Weighted Anderson clusters for a spin-(1, ½) Heisenberg strip with two sites, three triangles and one hexagon per cell

Each cell n ∈ ℤ has spins aₙ and bₙ of lengths 1 and ½ (ħ = 1), and

H = Σₙ [aₙ·bₙ + bₙ·aₙ₊₂ + 1.5 (aₙ·aₙ₊₁ + bₙ·bₙ₊₂) + aₙ·aₙ₊₂].

Bound the ground-state energy per cell, e, by sharing each coupling among its copies in a finite cluster, equally and then optimally.

Gaps come from the printed, rounded bounds.

If the translates of K add up to H, then e is at least K's lowest level. All bounds are verified and rounded outwards. On the consecutive sites a₁, b₁, a₂, b₂, a₃, b₃ (written a₁…b₃), equal shares give

K = (1/3) (a₁·b₁ + a₂·b₂ + a₃·b₃) + b₁·a₃ + (3/4) (a₁·a₂ + a₂·a₃) + a₁·a₃ + (3/2) b₁·b₃.

The sectors of K begin at −3.817 for total spin ½ (13 multiplets), −3.074 for 3/2 (17), −1.944 for 5/2 (12), 0.477 for 7/2 (5) and 3.875 for 9/2 (1). So e ≥ −3.817.

The lowest multiplet has ⟨a₁·b₁⟩ = 0.01, ⟨a₂·b₂⟩ = −0.55 and ⟨a₃·b₃⟩ = 0.25; ⟨a₁·a₂⟩ = −0.98 and ⟨a₂·a₃⟩ = −0.82. To first order, moving part of a positive coupling to a copy with a higher mean raises the level. Optimizing and rounding gives

K = a₃·b₃ + b₁·a₃ + 0.75 a₁·a₂ + 0.75 a₂·a₃ + a₁·a₃ + 1.5 b₁·b₃.

The sectors of K begin at −3.625 for total spin ½, −3.233 for 3/2, −2.569 for 5/2, 0.173 for 7/2 and 3.875 for 9/2. So e ≥ −3.625. These shares leave b₂ out altogether.

Matrix-product states of bond dimension χ give e ≤ −2.298 (χ = 2), −2.412 (χ = 4), −2.522 (χ = 8), −2.569 (χ = 16), −2.593 (χ = 32) and −2.600 (χ = 48). For 7 of the 11 clusters tried, picked by their results, the table has the lower bound with equal shares, that level's total spin, and the bound with optimized shares. A gap is the distance to −2.600 as a fraction of |e| ≈ 2.600.

cluster | spins | states | equal shares | total spin | gap | optimized | gap | time
b₁…a₄ | 6 | 216 | −3.809 | ½ | 47% | −3.625 | 39% | 0.02 s
a₁…a₄ | 7 | 648 | −3.739 | ½ | 44% | −3.199 | 23% | 0.09 s
a₁…b₄ | 8 | 1296 | −3.652 | 0 | 40% | −3.199 | 23% | 0.2 s
b₁…b₅ | 9 | 2592 | −3.480 | ½ | 34% | −2.992 | 15% | 0.4 s
a₁…a₅ | 9 | 3888 | −3.453 | 0 | 33% | −3.031 | 17% | 0.7 s
b₁…a₆ | 10 | 7776 | −3.226 | ½ | 24% | −2.839 | 9.2% | 1 s
b₁…b₆ | 11 | 15552 | −3.097 | 0 | 19% | −2.823 | 8.6% | 3 s

So −2.823 ≤ e ≤ −2.600. The lower bound comes from the row b₁…b₆, by a separate certificate that is not printed. Optimized, b₁…b₅ already beats the −3.097 of eleven spins with equal shares. On b₁…b₅ optimizing gains 0.488. With the rest kept equal, reweighting aₙ·bₙ, bₙ·aₙ₊₂ and aₙ·aₙ₊₂ alone recovers 17% of the unrounded gain; aₙ·aₙ₊₁ and bₙ·bₙ₊₂ alone, 78% (separate gains need not add up).

On b₁…b₆, the rounded shares below, listed from left to right, prove e ≥ −2.830. This cluster's −2.823 in the table above uses the shares before rounding. At the optimum, some state of the lowest level gives all copies of a term one mean. The means are uncertified.

term | copies' means at equal shares | new shares | common mean at the optimum | trial state
aₙ·bₙ | −0.55, 0.08, −0.19, 0.07, 0.02 | 0.06, 0.19, 0.47, 0.14, 0.14 | −0.211 | −0.326
bₙ·aₙ₊₂ | −0.66, −0.05, −0.11, −0.24 | 0.14, 0.4, 0.21, 0.25 | −0.232 | −0.320
aₙ·aₙ₊₁ | −1.16, −0.15, −0.28, −1.30 | 0.21, 0.53, 0.53, 0.23 | −0.659 | −0.735
aₙ·aₙ₊₂ | −0.90, −1.23, −0.79 | 0.37, 0.25, 0.38 | −0.835 | −0.521
bₙ·bₙ₊₂ | −0.23, −0.37, −0.66, −0.51 | 0.3, 0.52, 0.31, 0.37 | −0.371 | −0.221

Periodic rings have the uncertified energies per cell −2.4531 for 5 cells (above [−2.823, −2.600]) and −2.7383 for 6 (inside).

With coupling J on aₙ·aₙ₊₁ and bₙ·bₙ₊₂, the cluster a₁…b₃ has these rounded best shares. The upper bounds use χ ≤ 16.

J | equal-share bound | shares of aₙ·bₙ | aₙ·aₙ₊₁ | e ≥ | e ≤
0.375 | −2.787 | 5/6, 0, 1/6 | 0.1875, 0.1875 | −2.28125 | −1.715
0.75 | −2.983 | 0.5, 0, 0.5 | 0.35, 0.4 | −2.581 | −1.939
2.25 | −5.054 | 0, 0, 1 | 1.125, 1.125 | −4.9375 | −3.626
3 | −6.335 | 0, 0, 1 | 1.5, 1.5 | −6.25 | −4.922